The order of the levels of a one-electron model of P

In the continuum in three dimensions, H = −½∇² + V(r) in atomic units, with V(r) = −(1 + 14/(1 + 2.2(e^(1.4r) − 1)))/r. The parameters are round model values. A level's label starts with its number of radial nodes plus ℓ + 1. In what order do the bound levels come, as 15 spin-½ particles fill them, and how short a proof does each step have?

Bounds are rounded outwards (lower ones down, upper ones up), and each staircase's heights away from the curve that it bounds, sometimes with an extra margin. Gaps between levels come from the printed numbers.

At a fixed energy ε, w = √r times the radial function obeys w″ = Qw in the variable ln r, with Q = (ℓ + ½)² + 2r²(V − ε). By Sturm's theorem its zeros count the sector's levels below ε, and raising Q can only remove zeros. So a staircase above Q can prove that one level is below ε, and a staircase below Q that the next is above. The table lists consecutive levels from a validated integration, with the running number of states. It then gives the gap to the next level, between the middles of their intervals and relative to the lower one's binding energy, a separating ε, and the fewest steps found for the two staircases, with at most 60 each and round radii.

level | E between | states | gap | ε | steps
1s | −77.44 and −77.43 | 2 | 92% | −28 | 5 + 4
2s | −6.466 and −6.465 | 4 | 26% | −5.3 | 39 + 32
2p | −4.782 and −4.781 | 10 | 90% | −2 | 7 + 7
3s | −0.4611 and −0.4610 | 12 | 55% | −0.3 | 25 + 17
3p | −0.2056 and −0.2055 | 18 | 48% | −0.14 | 13 + 18
4s | −0.1071 and −0.1070 | 20 | 34% | −0.082 | 16 + 18
4p | −0.07104 and −0.07103 | 26 | 20% | −0.061 | 19 + 9
3d | −0.05690 and −0.05689 | 36 | 13% | −0.055 | 26 + 40
5s | −0.04961 and −0.04960 | 38 | – | – | –
In this model the 15 particles leave three places free in 3p.

Two of these pairs of staircases are written out below. On a step of height ±k², let a be k times its length in ln r. Then y = w′/w becomes k(y + k tanh a)/(k + y tanh a) for +k², and k(y − k tan a)/(k + y tan a) for −k². A finite first step starts w at y = k, and the last step adds a zero if it's entered with y < −k. A wall is an infinitely high step, which starts w at zero or ends the count. Each row gives the radius where a step ends, its height (proved in interval arithmetic), a, the new y and the zeros so far. The proof itself uses unrounded a and y.

For 3p < −0.14, Q = 2.25 − 2r + 0.28r² − 140r/(11e^(1.4r) − 6), and a staircase above Q must give at least two zeros:
r | height | a | y | zeros
0.062 | 2.26 | – | 1.503 | 0
0.11 | 0.68 | 0.4728 | 1.035 | 0
0.155 | −0.22 | 0.1609 | 0.7062 | 0
0.205 | −0.88 | 0.2623 | 0.3780 | 0
0.265 | −1.46 | 0.3102 | −0.008467 | 0
0.35 | −1.99 | 0.3925 | −0.5939 | 0
1.65 | −2.49 | 2.447 | 0.5491 | 1
2.65 | −1.92 | 0.6565 | −0.3973 | 1
3.9 | −1.5 | 0.4733 | −1.229 | 1
5.2 | −0.62 | 0.2265 | −2.202 | 1
7 | 1.97 | 0.4172 | −4.325 | 1
11 | 14.14 | 1.700 | 10.65 | 2
∞ | wall | – | – | 2

For 4s > −0.14, Q = 0.25 − 2r + 0.28r² − 140r/(11e^(1.4r) − 6), and a staircase below Q must give at most three zeros:
r | height | a | y | zeros
0.004 | 0.13 | – | 0.3606 | 0
0.0097 | −0.04 | 0.1772 | 0.2455 | 0
0.016 | −0.21 | 0.2293 | 0.1231 | 0
0.0235 | −0.41 | 0.2461 | −0.03601 | 0
0.032 | −0.63 | 0.2451 | −0.2372 | 0
0.044 | −0.92 | 0.3055 | −0.5853 | 0
0.061 | −1.3 | 0.3725 | −1.289 | 0
0.086 | −1.8 | 0.4608 | −3.740 | 0
0.225 | −3.66 | 1.840 | 0.3952 | 1
0.32 | −4.36 | 0.7355 | −1.276 | 1
2.5 | −5.23 | 4.701 | 4.209 | 3
3.8 | −3.98 | 0.8353 | 0.6016 | 3
5 | −3.55 | 0.5171 | −0.3977 | 3
6 | −2.81 | 0.3056 | −1.002 | 3
7.2 | −1.69 | 0.2370 | −1.616 | 3
8.8 | 0.36 | 0.1204 | −2.281 | 3
12 | 4.33 | 0.6454 | −2.913 | 3
∞ | 16.56 | – | k ≈ 4.069 | 3

For 4p < −0.061, Q = 2.25 − 2r + 0.122r² − 140r/(11e^(1.4r) − 6), and a staircase above Q must give at least three zeros:
r | height | a | y | zeros
0.072 | 2.26 | – | 1.503 | 0
0.105 | 0.48 | 0.2614 | 1.081 | 0
0.135 | −0.13 | 0.09061 | 0.8238 | 0
0.17 | −0.61 | 0.1800 | 0.5718 | 0
0.205 | −1.07 | 0.1937 | 0.3329 | 0
0.24 | −1.47 | 0.1911 | 0.09335 | 0
0.29 | −1.8 | 0.2539 | −0.2503 | 0
0.35 | −2.18 | 0.2777 | −0.7052 | 0
0.44 | −2.53 | 0.3640 | −1.578 | 0
5.3 | −2.86 | 4.209 | 6.706 | 2
6.6 | −4.96 | 0.4885 | 2.124 | 2
9.8 | −5.63 | 0.9380 | −0.5007 | 2
11.5 | −4.61 | 0.3435 | −1.384 | 2
13 | −3.13 | 0.2169 | −2.143 | 2
14.5 | −1.09 | 0.1140 | −2.958 | 2
16.5 | 2.47 | 0.2031 | −4.243 | 2
20 | 11.06 | 0.6398 | −8.466 | 2
29 | 46.86 | 2.544 | 7.694 | 3
∞ | wall | – | – | 3

For 3d > −0.061, Q = 6.25 − 2r + 0.122r² − 140r/(11e^(1.4r) − 6), and a staircase below Q must give no zeros:
r | height | a | y | zeros
3.1 | 0.68 | – | 0.8246 | 0
4.1 | −0.07 | 0.07397 | 0.6540 | 0
5 | −0.76 | 0.1730 | 0.4435 | 0
6 | −1.38 | 0.2142 | 0.1737 | 0
11.5 | −1.95 | 0.9085 | −1.395 | 0
14 | −0.62 | 0.1549 | −2.098 | 0
17 | 2.16 | 0.2853 | −2.799 | 0
25 | 7.5 | 1.056 | −3.286 | 0
∞ | 32.49 | – | k ≈ 5.700 | 0